⁵²Mn in the d3/2–f7/2 shell model with a Gaussian force

⁵²Mn is modelled as nine protons and eleven neutrons outside an inert ³²S core, in the finite basis of the orbits 0d3/2 and 0f7/2 at ε = 0 and 2.9 MeV. They interact only through the force v exp(−r₁₂²/(0.6 b)²), for oscillator orbitals of length b, with v = −72, −48, −12 and 30 MeV in triplet-even, singlet-even, triplet-odd and singlet-odd states. Bound the ground-state energy E, the lowest of 276 levels.

Bounds are rounded outwards (lower ones down, upper ones up). Gaps come from the printed numbers.

Diagonal elements of the interaction V, in MeV:
d3/2–d3/2, J = 0…3: −1.19, −0.95, −0.30, −1.35
d3/2–f7/2, J = 2…5: −2.17, −0.87, −0.53, −1.29 (T = 0) and −0.15, −0.25, −0.05, −0.74 (T = 1)
f7/2–f7/2, J = 0…7: −1.48, −0.89, −0.48, −0.54, −0.25, −0.61, −0.17, −1.36
Between J = 0 pairs in d3/2, f7/2, V ≈ [−1.19, −1.04; −1.04, −1.48].

Average over all determinants of protons (d3/2)⁴ (f7/2)⁵, neutrons (d3/2)⁴ (f7/2)⁷. Pair counts times means of the unrounded V, isospin 0 then 1, are 10·(−1.2276) + 18·(−0.4466) for d3/2–d3/2, 24·(−1.1210) + 72·(−0.3466) for d3/2–f7/2 and 19.6875·(−0.9313) + 46.3125·(−0.2963) for f7/2–f7/2. With Σε = 34.8, this centroid gives E ≤ −69.43.

H is the sum over 190 pairs of V + (ε₁ + ε₂)/19, whose lowest eigenvalues, with their (J, T), are at least −2.223 (0⁺, 1), −2.017 (2⁻, 0), −1.818 (1⁺, 0), −1.467 (3⁺, 0), −1.136 (5⁻, 0), −1.055 (7⁺, 0), −0.721 (3⁻, 0) and −0.586 (5⁻, 1). So E ≥ 190·(−2.223) ≥ −422.37. By Yang's bound one pair state holds at most 20·6/(2·24) = 5/2 pairs, so filling the multiplets gives E ≥ (15/2)·(−2.223) + (25/2)·(−2.017) + (15/2)·(−1.818) + (35/2)·(−1.467) + (55/2)·(−1.136) + (75/2)·(−1.055) + (35/2)·(−0.721) + (125/2)·(−0.586) ≥ −201.24.

Minimizing ⟨H⟩ over two-body density matrices that obey necessary conditions gives a lower bound. Coupled to good angular momentum, the matrix has 24 entries, with ⟨T²⟩ ≥ 2. D, Q and G require ⟨O†O⟩ ≥ 0 for O = aa, a†a† and a†a, and T1 and T2 require ⟨O†O + OO†⟩ ≥ 0 for a†a†a† and a†a†a, in blocks labelled by the rank, parity and isospin of O. Where a row's optimum clearly violates a block not yet imposed, one is named. The last row gives up isospin averaging, to fix exactly Z = 9 valence protons.
conditions | blocks, largest size | E ≥ | gap | violated eigenvalue | time
D | 16, 2 | −422.20 | 20651% | G(1⁺, 0): −23 | 10 ms
DQ | 32, 2 | −77.15 | 354% | G(1⁺, 0): −0.47 | 20 ms
DG | 40, 2 | −74.52 | 199% | Q(5⁺, 0): −0.18 | 20 ms
DQG | 56, 2 | −73.04 | 112% | T2(9/2⁻, 1/2): −0.038 | 30 ms
+T1 | 89, 7 | −73.04 | 112% | T2(9/2⁻, 1/2): −0.038 | 60 ms
+T2 | 128, 20 | −72.67 | 91% | – | 0.2 s
+sharp Z | 142, 40 | −71.87 | 44% | – | 0.8 s
From above, Hartree–Fock (0.1 s) gives −70.63 and diagonalization in the better parity sector (138 states, 90 ms) gives −71.13. So −71.87 ≤ E ≤ −71.13 MeV, with the lower bound from the +sharp Z row, whose own certificate isn't printed. Gaps to that upper bound are shares of 1.70 MeV, the trial state's gain below the centroid.

In the trial state, the DQG certificate's squares make up its gap of 1.91 MeV (G 87%, Q 13%). Of its 24 G blocks, these matter most. Listed, from unrounded values, are the lowest eigenvalue at the DQ optimum, the MeV lost if the block is dropped, its squares' value in the trial state, and the main transitions in its leading square.
block | eigenvalue | loss | value | transitions
(7⁺, 0) | −0.47 | 0.34 | 0.95 | 100% f7/2→f7/2
(1⁺, 0) | −0.47 | 0.23 | 0.17 | 94% d3/2→d3/2, 6% f7/2→f7/2
(5⁺, 0) | −0.47 | 0.23 | 0.33 | 100% f7/2→f7/2
(3⁺, 0) | −0.47 | 0.14 | 0.10 | 85% f7/2→f7/2, 15% d3/2→d3/2
(5⁻, 0) | −0.15 | 0.098 | 0.09 | 94% f7/2→d3/2, 6% d3/2→f7/2

The orbits' occupations (uncertified), and the number of pairs in the fullest J = 0 isotriplet, with I the total spin:
optimum | d3/2 | f7/2 | pairs | ⟨I²⟩
DQ | 7.74 | 12.26 | 7.70 | −119.7
DQG | 7.91 | 12.09 | 3.61 | 0.0
+T1 | 7.91 | 12.09 | 3.61 | 0.0
+T2 | 7.93 | 12.07 | 3.41 | 0.4
Hartree–Fock | 8.00 | 12.00 | 3.00 | 49.0
diagonalization | 7.97 | 12.03 | 3.00 | 42.0

Neighbouring nuclei, with the same H, have these two lower bounds and upper bound:
nucleus | DQG | +T2, proton number fixed exactly | E ≤
⁵⁰Mn | −63.14 | −61.81 | −60.51
⁵¹Mn | −68.25 | −67.14 | −66.21
⁵²Mn | −73.04 | −71.87 | −71.13
Removing a neutron from ⁵²Mn changes E by 3.99 to 5.66 MeV.